Lehmann's bounds on three ¹Σ⁺ levels of CH⁵⁺ at R = 0.25 bohr

Two electrons move in the continuum around fixed nuclei: C and H are a distance R apart, where R = 0.25. In atomic units Ĥ = h₁ + h₂ + 1/r₁₂, with h = −∇²/2 − 6/r_C − 1/r_H. Energies omit the nuclear repulsion, 6/0.25 = 24. The point group is C∞v, of whose rotations about the z axis only multiples of 45° are used to sort the states. In the sector ¹Σ⁺ (totally symmetric), the levels are E₀ ≤ E₁ ≤ …, with each multiplet counted once. Enclose the lowest few together.

Energy bounds are rounded outwards (lower ones and ρ down, upper ones up), and certified gaps are rounded up. Heights above E₀ and their percentages come from the printed bounds.

The states of h below −1.31 are counted by the eigenvalues above 1 of its Birman–Schwinger kernel. Expanding that in 1300 Sturmians, with a bound on the rest, shows that eigenvalue number 31 is at most 0.873, so there are only 30: 10×σ + 6×π + 3×δ + φ. Gaussian orbitals |i⟩ approximate those, and 5×σ + 3×π + δ more allow for correlation. Bounds on their residuals prove h ≥ Σ eᵢ|i⟩⟨i| − 1.31(1 − P), where P projects on all 43. These are the main ones used below, with their radius about the centre of charge, their mean inverse distance from each kind of centre (which shows where they sit) and their e:

orbital | √⟨r²⟩ | ⟨1/r_C⟩ | ⟨1/r_H⟩ | e
1σ | 0.276 | 6.17 | 3.75 | −21.625
2σ | 0.763 | 1.84 | 2.08 | −6.373
3σ | 0.977 | 1.63 | 1.30 | −5.738
4σ | 1.9 | 0.80 | 0.87 | −2.792
5σ | 1.6 | 0.78 | 0.80 | −2.736
6σ | 2.1 | 0.74 | 0.64 | −2.605
7σ | 3.4 | 0.45 | 0.47 | −1.560

Without repulsion a configuration has its bare energy, the sum of its e. A state with an electron outside P is only known to lie above −21.625 − 1.31 = −22.935, a ceiling on every bound from these orbitals. Bazley's projection restores part of the repulsion: by Cauchy–Schwarz, 1/r₁₂ is at least the operator that is (Q r₁₂ Q)⁻¹ on a set Q of configurations and 0 elsewhere, so that replacement lowers every level.

Alone in Q, a configuration is lifted by 1/⟨r₁₂⟩, which is less than its true ⟨1/r₁₂⟩, while the others stay at their bare energies. The lowest few are:

sector | configuration | bare | ⟨r₁₂⟩ | bare + 1/⟨r₁₂⟩ | ⟨1/r₁₂⟩
¹Σ⁺ | (1σ)² | −21.625 − 21.625 = −43.250 | 0.3488 | −40.38 | 3.89
¹Σ⁺ | 1σ 2σ | −21.625 − 6.373 = −27.998 | 0.7162 | −26.60 | 1.90
¹Σ⁺ | 1σ 3σ | −21.625 − 5.738 = −27.363 | 0.9272 | −26.28 | 1.53
¹Σ⁺ | 1σ 4σ | −21.625 − 2.792 = −24.417 | 1.768 | −23.85 | 0.810
¹Σ⁺ | 1σ 5σ | −21.625 − 2.736 = −24.361 | 1.516 | −23.70 | 0.786
¹Σ⁺ | 1σ 6σ | −21.625 − 2.605 = −24.230 | 2.012 | −23.73 | 0.708
¹Σ⁺ | 1σ 7σ | −21.625 − 1.560 = −23.185 | 3.246 | −22.88 | 0.449

That projection supplies a ρ ≤ Eₙ. Take the lowest n Ritz functions ψ of K correlated Gaussians, with upper bounds λ and residuals r = (Ĥ − λ)ψ. If their matrix of (Ĥ − x)(Ĥ − ρ) has k negative eigenvalues, then at least k levels lie between x and ρ, so Eₙ₋ₖ > x. That is Lehmann's bound. Even with half its kinetic energy, h is certified to stay above −41. So with T the electrons' kinetic energy and any s > 0, Ĥ + c ≥ (T + s)/2 for c = 82 + s/2. Dividing the product by Ĥ + c gives a weighted bound, in which (ρ + c)μ takes the place of ‖r‖² when x is near λ, for a certified μ ≥ 2⟨r|(T + s)⁻¹|r⟩. For comparison, "one by one" estimates the gap from applying that to single functions from the top down, each taking as its ρ the better of the result for the level above and Bazley's bound on it.

¹Σ⁺ has 15·16/2 (σ⊗σ) + 9·10/2 (π⊗π) + 4·5/2 (δ⊗δ) + 1·2/2 (φ⊗φ) = 176 configurations. With Q made from the lowest orbitals:

orbitals | size of Q | E₀ ≥ | E₁ ≥ | E₂ ≥ | E₃ ≥
1 | 1 | −40.384 | −27.998 | −27.363 | −24.417
2 | 3 | −40.366 | −27.363 | −26.593 | −24.417
4 | 4 | −40.356 | −27.363 | −26.592 | −24.417
5 | 7 | −40.285 | −26.596 | −26.223 | −24.417
7 | 16 | −40.279 | −26.539 | −26.221 | −24.230
13 | 22 | −40.276 | −26.536 | −26.220 | −24.230
17 | 52 | −40.255 | −26.519 | −26.175 | −23.782
30 | 83 | −40.246 | −26.518 | −26.162 | −23.782
36 | 117 | −40.134 | −26.435 | −26.082 | −23.726
43 | 176 | −39.730 | −26.312 | −25.980 | −23.687

Take n = 3, ρ = −23.687, s = 20 and c = 92. In brackets is each Ritz value's gap to its weighted lower bound, with both rounded outwards:

K | λ₀ | λ₁ | λ₂ | seconds
12 | −39.336 (1.806) | −25.945 (12.075) | −25.724 (11.032) | 0.2
24 | −39.480 (0.209) | −26.197 (3.434) | −25.884 (3.332) | 0.4
48 | −39.496 (0.038) | −26.251 (0.379) | −25.932 (0.306) | 1.2
96 | −39.4997 (0.0030) | −26.257 (0.037) | −25.936 (0.029) | 3.5
192 | −39.49994 (0.00028) | −26.2575 (0.0052) | −25.9367 (0.0041) | 11
384 | −39.499966 (0.000027) | −26.25759 (0.00060) | −25.93675 (0.00038) | 50

At K = 384, the certified gaps compare with the estimates from the matrix's diagonal alone:

level | ‖r‖²/(ρ − λ) | unweighted gap | μ(ρ + c)/(ρ − λ) | weighted gap | one by one
E₀ | 6.51/15.812966 ≈ 0.41 | 0.42 | 5.93×10⁻⁶·68.313/15.812966 ≈ 2.6×10⁻⁵ | 0.000027 | 2.9×10⁻⁵
E₁ | 6.71/2.57059 ≈ 2.6 | 3.0 | 2.20×10⁻⁵·68.313/2.57059 ≈ 0.00058 | 0.00060 | 0.0045
E₂ | 7.13/2.24975 ≈ 3.2 | 2.9 | 1.23×10⁻⁵·68.313/2.24975 ≈ 0.00037 | 0.00038 | 0.00037

level | leading configurations (uncertified) | best enclosure | height above E₀
E₀ | (1σ)² 99% | [−39.499993, −39.499966] | —
E₁ | 1σ 2σ 95% | [−26.25819, −26.25759] | [13.241776, 13.242403] (±0.0024%)
E₂ | 1σ 3σ 95% | [−25.93713, −25.93675] | [13.562836, 13.563243] (±0.0015%)